The second electron miniband of a nonpolar ZnO/MgZnO superlattice with seven layers in 15.2 nm

At zero in-plane momentum, an electron's envelope u(z) has H = −(d/dz) p (d/dz) + V, with p = (38.1/m) meV nm² for a relative mass m. These model layers repeat without end:

layer | material | d (nm) | V (meV) | m
1 | Mg0.3Zn0.7O | 0.5 | 420 | 0.3
2 | ZnO | 3 | 0 | 0.24
3 | Mg0.1Zn0.9O | 1.5 | 140 | 0.26
4 | Mg0.3Zn0.7O | 1 | 420 | 0.3
5 | ZnO | 4 | 0 | 0.24
6 | Mg0.3Zn0.7O | 1.2 | 420 | 0.3
7 | ZnO | 4 | 0 | 0.24

Enclose miniband 2 for all Bloch vectors, in meV.

All bounds are rounded outwards (lower ones down, upper ones up). Widths, gaps and percentages come from the printed bounds.

A free (Neumann) cut lets u jump, so it can only lower the levels. A hard (Dirichlet) one forces u = 0, and can only raise them. Neither leaves any dependence on the Bloch vector. Cutting all seven interfaces leaves boxes with levels V + p(jπ/d)², from j = 0 if free and j = 1 if hard. Here p ≈ 127.0, 158.75, 146.54, 127.0, 158.75, 127.0, 158.75 and pπ²/d² ≈ 5014, 174.1, 642.8, 1253, 97.92, 870.4, 97.92. Rounded outwards, the free levels start 0, 0, 0 and the hard ones 98, 98, 175.

Cutting through the middles of layers 1, 4 and 6 leaves three wells.

between layers | lowest free levels ≥ | lowest hard levels ≤
1 and 4 | 50.4 | 80.3
4 and 6 | 46.1, 182.5 | 61.7, 247.2
6 and 1 | 39.2, 169.5 | 67.0, 268.2

Sorted, these put miniband 2 in [46.1, 67.0] and miniband 3 above 50.4, which doesn't separate them.

Each level is certified by a count. A layer's solution with end values u and w gives ⟨H − E⟩ = a(u² + w²) − 2buw, where q = √(|E − V|/p), a = pq cot qd and b = pq/sin qd (hyperbolic if E < V). Adding these forms gives an exact Schur complement, a cyclic matrix in which neighbouring interfaces couple by −b (the last by +b if u is antiperiodic). So the levels below E number Σ ⌊qd/π⌋, over layers with E > V, plus that matrix's negative pivots (Wittrick–Williams).

By Floquet theory the bottom of miniband 2 is the second antiperiodic level. At E = 53.1, with p and q unrounded in the later columns:

layer | E − V | q | qd | a | b
1 | −366.9 | 1.6997 | 0.850 | 312.39 | 225.82
2 | 53.1 | 0.5783 | 1.735 | −15.22 | 93.07
3 | −86.9 | 0.7701 | 1.155 | 137.71 | 78.93
4 | −366.9 | 1.6997 | 1.700 | 230.78 | 81.62
5 | 53.1 | 0.5783 | 2.313 | −84.27 | 124.63
6 | −366.9 | 1.6997 | 2.040 | 223.29 | 57.12
7 | 53.1 | 0.5783 | 2.313 | −84.27 | 124.63

From the interface before layer 1, the diagonal is 228.12, 297.17, 122.49, 368.49, 146.51, 139.02, 139.02 and the corner entry 124.63. These rounded entries have pivots 228, 73.6, 4.8, −918, 154, 38.0, 28.7, of the same signs as the exact ones, so the count is 0 + 1 = 1 and the bottom is above 53.1.

The top of miniband 2 is the second periodic level. At E = 54.6:

layer | E − V | q | qd | a | b
1 | −365.4 | 1.6962 | 0.848 | 312.166 | 225.925
2 | 54.6 | 0.5865 | 1.759 | −17.769 | 94.781
3 | −85.4 | 0.7634 | 1.145 | 137.072 | 79.210
4 | −365.4 | 1.6962 | 1.696 | 230.412 | 81.755
5 | 54.6 | 0.5865 | 2.346 | −91.193 | 130.323
6 | −365.4 | 1.6962 | 2.035 | 222.898 | 57.253
7 | 54.6 | 0.5865 | 2.346 | −91.193 | 130.323

From the interface before layer 1, the diagonal is 220.973, 294.397, 119.303, 367.484, 139.219, 131.705, 131.705 and the corner entry −130.323. These rounded entries have pivots 221, 63.4, −22.4, 648, 129, −0.053, 20823, of the same signs as the exact ones, so the count is 0 + 2 = 2 and the top is below 54.6.

Bisecting on the same count gives the levels for each choice of cut:

cut at | bottom ≥ | top ≤ | excess over the last row's width | time
every interface | 0 | 98 | 6900% | –
every barrier | 46.1 | 67.0 | 1393% | 0.2 s
middle of layer 1 only | 50.3 | 64.0 | 879% | 57 ms on average
middle of layer 2 only | 52.60 | 55.78 | 127% | –
middle of layer 3 only | 52.90 | 54.54 | 17% | –
middle of layer 4 only | 49.78 | 58.13 | 496% | –
middle of layer 5 only | 52.9 | 71.9 | 1257% | –
middle of layer 6 only | 50.28 | 56.65 | 355% | –
middle of layer 7 only | 49.1 | 62.6 | 864% | –
no cut | 53.13 | 54.53 | – | 46 ms

The free cut in layer 4 loses about 3.4 at the bottom. Adding γu² just after it and subtracting γu² just before it changes nothing in the uncut crystal, but makes the bound 52.08 at γ = 80, 53.13 at γ = 160 and 44.76 at γ = 320 meV nm. These γ are chosen from the uncut crystal's edge state, as about half, once and twice its p(du/dz)/u ≈ 159 there.

With no cut, the bottom is also at most 53.14 and the top at least 54.52, so the width lies in [1.38, 1.40]. Miniband 1 ends in [44.55, 44.56], so the gap below lies in [8.57, 8.59]. Miniband 3 starts in [71.88, 71.89], so the gap above lies in [17.35, 17.37].